3-state Potts model on the rhombohedral lattice of chains, with J₁, J₂, J₃ and J₅

The infinite rhombohedral lattice of chains consists of the integer points (x, y, z) with x − y ≡ z mod 3, with metric R² = 10x² + 10xy + 10y² + z². Each site has one of 3 colours s, and H = Σ J δ(sᵢ, sⱼ), counting each pair once, with couplings labelled by symmetry class.

class | R² | example | pairs per site
1 | 9 | (0,0,0) to (0,0,3) | 1
2 | 11 | (0,0,0) to (1,0,1) | 3
3 | 14 | (0,0,0) to (0,1,2) | 3
5 | 30 | (0,0,0) to (1,1,0) | 3

Bound the ground-state energy per site, E₀, for (J₁, J₂, J₃, J₅) = (10, 2, 3, 4), (−12, −3, 1, 2) and (4, −2, 2, 1).

With spatial averages P = ⟨δ(sᵢ, sⱼ)⟩, the energy per site is E = J₁P₁ + 3J₂P₂ + 3J₃P₃ + 3J₅P₅. An inequality that holds in every state of a small cluster can be averaged over all the cluster's symmetry images. That makes it a linear constraint on these moments in any configuration, periodic or not. Below, a, b, c, … are the values on a cluster's sites, in order, and brackets give the classes of their pairs. Each step adds a constraint that the last optimum violates, and minimizes E again. The steps were picked from a wider search, with the final certificate known.

For (10, 2, 3, 4), E = 10P₁ + 6P₂ + 9P₃ + 12P₅. Term by term, E ≥ 0 at the moments (P₁, P₂, P₃, P₅) = (0, 0, 0, 0).
On the tetrahedron a (0,0,0), b (1,1,0), c (−1,2,0), d (0,1,2) [ad, bd, cd in class 3; ab, ac, bc in 5], unit weights give ⟨Σ N²⟩ = 4 + 6P₃ + 6P₅ ≥ 4+1+1, or L₁ = −1 + 3P₃ + 3P₅ ≥ 0. Here N is the total weight of the sites of one colour, and 3 integers with a given sum have the least Σ N² when as equal as possible. It was −1 at the last optimum; now linear programming gives E ≥ 3 at (0, 0, 1/3, 0).
On the tetrahedron a (2,−1,0), b (0,0,0), c (1,1,0), d (1,0,1) [ad, bd, cd in 2; ab, ac, bc in 5], unit weights give ⟨Σ N²⟩ = 4 + 6P₂ + 6P₅ ≥ 4+1+1, or L₂ = −1 + 3P₂ + 3P₅ ≥ 0. It was −1; now E ≥ 4 at (0, 0, 0, 1/3).
On the tetrahedron a (1,0,−2), b (0,0,0), c (1,1,0), d (1,0,1) [ad in 1; bd, cd in 2; ab, ac in 3; bc in 5], unit weights give ⟨Σ N²⟩ = 4 + 2P₁ + 4P₂ + 4P₃ + 2P₅ ≥ 4+1+1, or L₃ = −1 + P₁ + 2P₂ + 2P₃ + P₅ ≥ 0. It was −2/3; now E ≥ 14/3 at (0, 2/9, 2/9, 1/9).
On a (1,0,−2), b (2,−1,0), c (0,0,0), d (1,1,0), e (1,0,1) [ae in 1; be, ce, de in 2; ab, ac, ad in 3; bc, bd, cd in 5], unit weights give ⟨Σ N²⟩ = 5 + 2P₁ + 6P₂ + 6P₃ + 6P₅ ≥ 4+4+1, or L₄ = −2 + P₁ + 3P₂ + 3P₃ + 3P₅ ≥ 0. It was −1/3; now E ≥ 5 at (0, 1/3, 1/3, 0).
The certificate is E − 5 = L₁ + 2L₄ + 8P₁ + 3P₅, in which no term is negative. From above, a search of periodic cells suggests colour 1 where 2x + z ≡ 0, 1 mod 6; colour 2 for 2, 3; otherwise colour 3 (6-site cell). Per cell 0 of 6, 6 of 18, 6 of 18 and 0 of 18 pairs are alike, which matches the optimum, so E₀ = 5.
Relative to the ordering energy (a uniformly random configuration’s energy minus this one’s), 37/3 − 5 = 22/3, the gap went 68%, 27%, 14%, 4.5%, 0, and dropping one constraint reopens it to 14% (L₁) or 4.5% (L₄). For general couplings the multipliers are J₃ − J₂ on L₁, J₂ on L₄, J₁ − J₂ on P₁ and 3J₅ − 3J₃ on P₅. Varying J₅ alone, the proof holds for J₅ ≥ 3. Below 3 the structure is beaten by colour 1 where 2x + y − 2z ≡ 0 mod 9; colour 2 for 6; otherwise colour 3 (3-site cell), with moments (0, 1/3, 0, 1/3).

For (−12, −3, 1, 2), E = −12P₁ − 9P₂ + 3P₃ + 6P₅. With L₁ to L₄, E ≥ −20 at (1, 1, 1/3, 0).
On (0,0,0), (1,1,0), (1,0,1) [ac, bc in 2; ab in 5], weights 1, 1, −1 give ⟨Σ N²⟩ = 3 − 4P₂ + 2P₅ ≥ 1, or L₅ = 1 − 2P₂ + P₅ ≥ 0. It was −1; now E ≥ −16 at (1, 2/3, 0, 1/3).
On (0,0,0), (1,0,1), (0,0,3) [ac in 1; ab in 2; bc in 3], weights −1, 1, 1 give ⟨Σ N²⟩ = 3 − 2P₁ − 2P₂ + 2P₃ ≥ 1, or L₆ = 1 − P₁ − P₂ + P₃ ≥ 0. It was −2/3; now E ≥ −15 at (1, 1/2, 1/2, 0).
On the sites of L₁, weights 1, 1, 1, −1 give ⟨Σ N²⟩ = 4 − 6P₃ + 6P₅ ≥ 1+1, or L₇ = 1 − 3P₃ + 3P₅ ≥ 0. It was −1/2; now E ≥ −14 at (1, 2/3, 2/3, 1/3).
The certificate is E + 14 = 9L₆ + 2L₇ + 3(1 − P₁). Take colour 1 where y ≡ 0 mod 3; colour 2 for 1; otherwise colour 3 (3-site cell). Per cell 3 of 3, 3 of 9, 3 of 9 and 0 of 9 pairs are alike, and the moments are (1, 1/3, 1/3, 0), so E₀ = −14.
Relative to the ordering energy, −4 + 14 = 10, the gap went 60%, 20%, 10%, 0, and dropping one constraint reopens it to 20% (L₆) or 10% (L₇). The simpler choice of colour 1 everywhere has moments (1, 1, 1, 1), so the certificate's nonzero term is L₇ = 1, and it lies 2·1 = 2 above the lower bound.

For (4, −2, 2, 1), E = 4P₁ − 6P₂ + 6P₃ + 3P₅. With L₁ to L₇, E ≥ −3 at (0, 1, 0, 1).
On (0,0,0), (1,0,1), (0,1,2) [ab, bc in 2; ac in 3], weights 1, −1, 1 give ⟨Σ N²⟩ = 3 − 4P₂ + 2P₃ ≥ 1, or L₈ = 1 − 2P₂ + P₃ ≥ 0. It was −1; now E ≥ −2 at (0, 7/12, 1/6, 1/6).
On the tetrahedron a (0,0,0), b (1,1,0), c (1,0,1), d (0,1,2) [ac, bc, cd in 2; ad, bd in 3; ab in 5], weights 1, 1, −1, 1 give ⟨Σ N²⟩ = 4 − 6P₂ + 4P₃ + 2P₅ ≥ 1+1, or L₉ = 1 − 3P₂ + 2P₃ + P₅ ≥ 0. It was −1/4; now E ≥ −5/3 at (0, 4/9, 0, 1/3).
On a (1,0,−2), b (0,0,0), c (1,1,0), d (1,0,1), e (0,1,2), with [ab] for δ(a, b), add these lines, whose means follow the arrows:
  [ad] → P₁
  −([bd] + [cd]) − 2[de] → −4P₂
  2([be] + [ce]) + [ab] + [ac] → 6P₃
  [bc] → P₅
Over 3⁵ states the least sum is −1, so L₁₀ = 1 + P₁ − 4P₂ + 6P₃ + P₅ ≥ 0. It was −4/9; now E ≥ −17/11 at (0, 16/33, 4/33, 7/33).
On the octahedron a (1,0,−2), b (0,1,−1), c (0,0,0), d (1,1,0), e (1,0,1), f (0,1,2), add:
  −([ab] + [bc] + [bd] + [ce] + [de] + [ef]) → −6P₂
  [ac] + [ad] + [be] + [cf] + [df] → 5P₃
  [cd] → P₅
Over 3⁶ states the least sum is −2, so L₁₁ = 2 − 6P₂ + 5P₃ + P₅ ≥ 0. It was −1/11; now E ≥ −3/2 at (0, 1/2, 1/6, 1/6).
The certificate is E + 3/2 = (1/2)L₁ + L₉ + (1/2)L₁₁ + 4P₁. Take colour 1 at (0,0,0); colour 2 at (0,3,0); otherwise colour 3, with periods (1,0,1), (−1,0,5), (−1,2,3) (4-site cell). Per cell 0 of 4, 6 of 12, 2 of 12 and 2 of 12 pairs are alike, which matches the optimum, so E₀ = −3/2.
Relative to the ordering energy, 7/3 + 3/2 = 23/6, the gap went 39%, 13%, 4.3%, 1.2%, 0, and dropping one constraint reopens it to 4.3% (L₁), 1.9% (L₉) or 1.2% (L₁₁). As P₃ = 1/6 + (1/6)L₁ − L₉ + (1/2)L₁₁, any configuration within ε of E₀ has 1/6 − ε ≤ P₃ ≤ 1/6 + ε.

The searches whose results were kept took 0.2 s, with candidate clusters and inequalities already listed.